The head of the 3 ← 0 band of ⁹Be³²S

For the ¹Σ⁺ state of ⁹Be³²S, let ρ = r/(1.769 Å) > 0 be the scaled bond length and z = 1 − 1/ρ. At rotational quantum number J, in cm⁻¹,

H_J = 0.7662(−d²/dρ² + J(J + 1)/ρ²) + V, V = 301200z² − 233000z³ − 426000z⁴ + 43000z⁵ + 5500000z⁶.

The constant B = 0.7662 belongs to the reduced mass 7.0305 u. V was fitted to CCSD(T)/def2-TZVPP energies from 1.51 to 2.14 Å (rms error 5 cm⁻¹ about its unrounded minimum) and made to keep a single well outside that range; the rounded numbers define H_J.

Its eigenvalues are E(v, J), v = 0, 1, …. The R branch has lines R(J) = E(3, J + 1) − E(0, J). Find a J at which they stop rising and turn back, and prove it. All claims are about this model, not about experiment.

Bounds, including derived ones, are rounded outwards (lower ones down, upper ones up). Widths come from the rounded bounds, not all of which are printed.

An uncertified grid solution has rotational constants B₀ = 0.76294 and B₃ = 0.74321. With m = J + 1 the lines are then near 2805.93 + 1.50615m − 0.01973m², highest at J ≈ 37.2. The centrifugal term −4Dm³, with D = 0.7662²/301200 = 1.95×10⁻⁶, moves this to 36.3, and the grid's own lines peak at J = 36. A proof needs opposite signs for

R(36) − R(35) = E(3, 37) − E(3, 36) − E(0, 36) + E(0, 35),
R(37) − R(36) = E(3, 38) − E(3, 37) − E(0, 37) + E(0, 36).

Upper bounds alone decide neither. Sharp lower bounds up to v = 3 need a rough one on v = 4. Sturm's theorem gives V ≥ 240800(z − 0.002)² − 6 on z < 1. This Kratzer potential has the exact levels 240800·0.998²·(1 − g/n²) − 6, with g = 240800/0.7662 = 314278.256 and n = v + ½ + √(g + (J + ½)²). Hence E(4, 35) ≥ 4733.7 (n = 566.228143), E(4, 36) ≥ 4786.9 (n = 566.292227), E(4, 37) ≥ 4841.5 (n = 566.358084) and E(4, 38) ≥ 4897.7 (n = 566.425712).

At J = 37, the 4 functions ρ^(615.5 + k) exp(−607ρ), k = 0, 1, 2, 3, have Ritz values θ = 1547.4658, 2486.3617, 3412.6829, 4326.8592, rounded up. The residuals (H − θᵢ)φᵢ of the Ritz vectors have the Gram matrix

G ≈ [24.0680, −131.400, 5.02199, 5.17937; −131.400, 738.239, −217.130, 85.6307; 5.02199, −217.130, 1823.28, −510.698; 5.17937, 85.6307, −510.698, 3478.95].

The distances to 4841.5 are d = 3294.03, 2355.14, 1428.82, 514.641. Lehmann's lower bounds are the eigenvalues of the matrix form of Temple's formula,

θᵢδᵢⱼ − Gᵢⱼ/√(dᵢdⱼ) ≈ [1547.4584, 0.0472, −0.0023, −0.0040; 0.0472, 2486.0482, 0.1184, −0.0778; −0.0023, 0.1184, 3411.4068, 0.5956; −0.0040, −0.0778, 0.5956, 4320.0992],

namely E(0, 37) ≥ 1547.4584, E(1, 37) ≥ 2486.0481, E(2, 37) ≥ 3411.4064 and E(3, 37) ≥ 4320.0995.

The table's first two rows take their upper bounds from ρ^615.5 to ρ^618.5, times exp(−607ρ), and each later row adds one power at either end. Widths of enclosures are relative to 2B = 1.5324, the spacing of lines near the band's origin. Bounds that are not printed are kept to 7 decimals. Lehmann's times leave out optimizing the Kratzer potential and the exponents.

lower bounds | width of E(0, 37) | width of E(3, 37) | R(36) − R(35) | R(37) − R(36) | time
Kratzer | 3960% | 20700% | [−378, 379] | [−378, 379] | 300 ms
Lehmann, 4 functions | 0.48% | 441% | [−7, 7] | [−7, 7] | 30 ms
Lehmann, 6 functions | 0.0017% | 422% | [−7, 7] | [−7, 7] | 30 ms
Lehmann, 8 functions | 6.5×10⁻⁶% | 0.48% | [0.021, 0.037] | [−0.020, −0.004] | 30 ms
Lehmann, 10 functions | 6.5×10⁻⁶% | 0.059% | [0.0283, 0.0302] | [−0.0134, −0.0114] | 40 ms
Lehmann, 12 functions | 6.5×10⁻⁶% | 0.00012% | [0.0292769, 0.0292805] | [−0.0123666, −0.0123629] | 50 ms

Both signs are first decided with 8 functions. The last row gives

J | E(0, J) | E(3, J + 1) | R(J)
35 | [1436.8303227, 1436.8303228] | [4271.0021797, 4271.0021813] | [2834.1718569, 2834.1718586]
36 | [1491.3974676, 1491.3974677] | [4325.5986032, 4325.5986050] | [2834.2011355, 2834.2011374]
37 | [1547.4592746, 1547.4592747] | [4381.6480455, 4381.6480472] | [2834.1887708, 2834.1887726]

So the R branch of ⁹Be³²S turns back at J = 36, about 28.3 cm⁻¹ above the band's origin. The rigid estimate 37.2 is 1 line too late, and the corrected one, 36.3, names the right line.

Gaps and ratios use the printed bounds unless stated. Intermediate decimals and uncertified values are each rounded from full precision.